Three lower bounds compared for a quadratic-plus-sextic potential in four dimensions

(a) A particle in four dimensions has H = −∇² + V with V = 2r⁶ − 2r² (ħ²/2m = 1). E₀ is its lowest energy with angular momentum ℓ = 2. Bound E₀ by a solvable potential, by a factorization and by Temple's inequality.
(b) As in (a), with V = 2r⁶ − 4r².

Bounds are rounded outwards (lower ones down, upper ones up). Gaps, percentages and ratios of misses come from the rounded numbers as printed.

(a) Writing ψ = r²Yf(r), with Y a spherical harmonic, makes f a radial function in 8 dimensions, with ∇²f = f″ + 7f′/r and weight r⁷.

The harmonic potential V₀ = 9r² has levels eₙ = 3(4n + 8). Since
  V − V₀ + 10 = 2r⁶ − 11r² + 10 = (r² − 4/3)²(2r² + 119/24) + (3/8)(r² − 16/9)² ≥ 0
min–max gives E₀ ≥ 24 − 10 = 14.

For real W(r), integrating ‖f′ + Wf‖² by parts gives H = A†A + U, with A = d/dr + W and U = V + div W − W², where div W = W′ + 7W/r (it is enough to treat f that vanish near r = 0). As A†A ≥ 0, E₀ ≥ inf U, and a number lies under U if the difference can be written with no negative term. With W = br² + a/r, U = 2r⁶ − b²r⁴ − 2r² + (9b − 2ab)r + (6a − a²)/r², and inf U is largest near a = 0.336 and b = 2.54. For W = 5r²/2 + 3/(8r),
  div W = 45r/2 + 9/(4r²) and W² = 25r⁴/4 + 15r/8 + 9/(64r²)
  U = 2r⁶ − 25r⁴/4 − 2r² + 165r/8 + 135/(64r²)
  r²(U − 408/25) = 2r⁸ − 25r⁶/4 − 2r⁴ + 165r³/8 − 408r²/25 + 135/64 = (r − 6/5)²[(r − 3/4)²(2r⁴ + 175177r³/27000 + 18559r²/1728 + 1625r/144 + 125/48) + 35423r⁵/27000 + 55489r⁴/216000] + 6749r⁴/384000 + 501r³/400000 ≥ 0
so E₀ ≥ 408/25 = 16.32.

Let E₁ be the next level in this sector. The harmonic potential V₀ = 16r² has levels eₙ = 4(4n + 8). Since
  V − V₀ + 167/8 = 2r⁶ − 18r² + 167/8 = (r² − 7/4)²(2r² + 53/8) + (3/8)(r² − 5/4)² ≥ 0
min–max gives E₁ ≥ 48 − 167/8 = 217/8. If E₁ ≥ ρ, then (H − E₀)(H − ρ) ≥ 0, so a state of mean energy η < ρ and variance σ² gives Temple's bounds η − σ²/(ρ − η) ≤ E₀ ≤ η.

For f = φ = e^(−2r²), (H − 32)f = (2r⁶ − 18r²)φ. Averaging over the normalized φ², ⟨rⁿ⁺²⟩/⟨rⁿ⟩ = (n + 8)/8, so ⟨r²⟩ = 1, ⟨r⁴⟩ = 5/4, ⟨r⁶⟩ = 15/8, ⟨r⁸⟩ = 105/32 and ⟨r¹²⟩ = 945/64. Then
  (f, (H − 32)f) = ⟨2r⁶ − 18r²⟩ = 15/4 − 18 = −57/4
  ‖(H − 32)f‖² = ⟨4r¹² − 72r⁸ + 324r⁴⟩ = 945/16 − 945/4 + 405 = 3645/16
so η = 32 − 57/4 = 71/4 and σ² = 3645/16 − (57/4)² = 99/4. Thus E₀ ≥ 71/4 − (99/4)/(217/8 − 71/4) = 1511/100 = 15.11.

So 16.32 ≤ E₀ ≤ 17.75, a gap of 8.2% of the height above the bottom of the well (17.5). Numerically (uncertified) E₀ ≈ 16.752. On the same scale the lower bounds 14.00, 16.32 and 15.11 miss it by 16%, 2.5% and 9.4%, and the upper by 5.7%. Here the factorization comes 1.642/0.432 ≈ 3.8 times closer than Temple's inequality.

(b) The harmonic potential V₀ = 9r² has levels eₙ = 3(4n + 8). Since
  V − V₀ + 77/6 = 2r⁶ − 13r² + 77/6 = 2r²(r² − 3/2)² + 6(r² − 35/24)² + 7/96 ≥ 0
min–max gives E₀ ≥ 24 − 77/6 = 67/6.

With W = br³ + ar, U = (2 − b²)r⁶ − 2abr⁴ + (−a² + 10b − 4)r² + 8a, and inf U is largest near a = 1.74 and b = 0.960. For W = 11r³/12 + 7r/4,
  div W = 55r²/6 + 14 and W² = 121r⁶/144 + 77r⁴/24 + 49r²/16
  U = 167r⁶/144 − 77r⁴/24 + 101r²/48 + 14
  U − 69/5 = 167r⁶/144 − 77r⁴/24 + 101r²/48 + 1/5 = (167/144)r²(r² − 7/5)² + (7/180)(r² − 76/35)² + 131/7875 ≥ 0
so E₀ ≥ 69/5 = 13.8.

The harmonic potential V₀ = 16r² has levels eₙ = 4(4n + 8). Since
  V − V₀ + 49/2 = 2r⁶ − 20r² + 49/2 = 2r²(r² − 2)² + 8(r² − 7/4)² ≥ 0
min–max gives E₁ ≥ 48 − 49/2 = 47/2.

For f = φ = e^(−2r²), (H − 32)f = (2r⁶ − 20r²)φ. Averaging over the normalized φ², ⟨rⁿ⁺²⟩/⟨rⁿ⟩ = (n + 8)/8, so ⟨r²⟩ = 1, ⟨r⁴⟩ = 5/4, ⟨r⁶⟩ = 15/8, ⟨r⁸⟩ = 105/32 and ⟨r¹²⟩ = 945/64. Then
  (f, (H − 32)f) = ⟨2r⁶ − 20r²⟩ = 15/4 − 20 = −65/4
  ‖(H − 32)f‖² = ⟨4r¹² − 80r⁸ + 400r⁴⟩ = 945/16 − 525/2 + 500 = 4745/16
so η = 32 − 65/4 = 63/4 and σ² = 4745/16 − (65/4)² = 65/2. Thus E₀ ≥ 63/4 − (65/2)/(47/2 − 63/4) = 1433/124 > 11.55.

So 13.80 ≤ E₀ ≤ 15.75, a gap of 12% of the height above the bottom of the well (16.5). Numerically (uncertified) E₀ ≈ 14.307. On the same scale the lower bounds 11.16, 13.80 and 11.55 miss it by 19%, 3.1% and 17%, and the upper by 8.7%. Here the factorization comes 2.757/0.507 ≈ 5.4 times closer than Temple's inequality.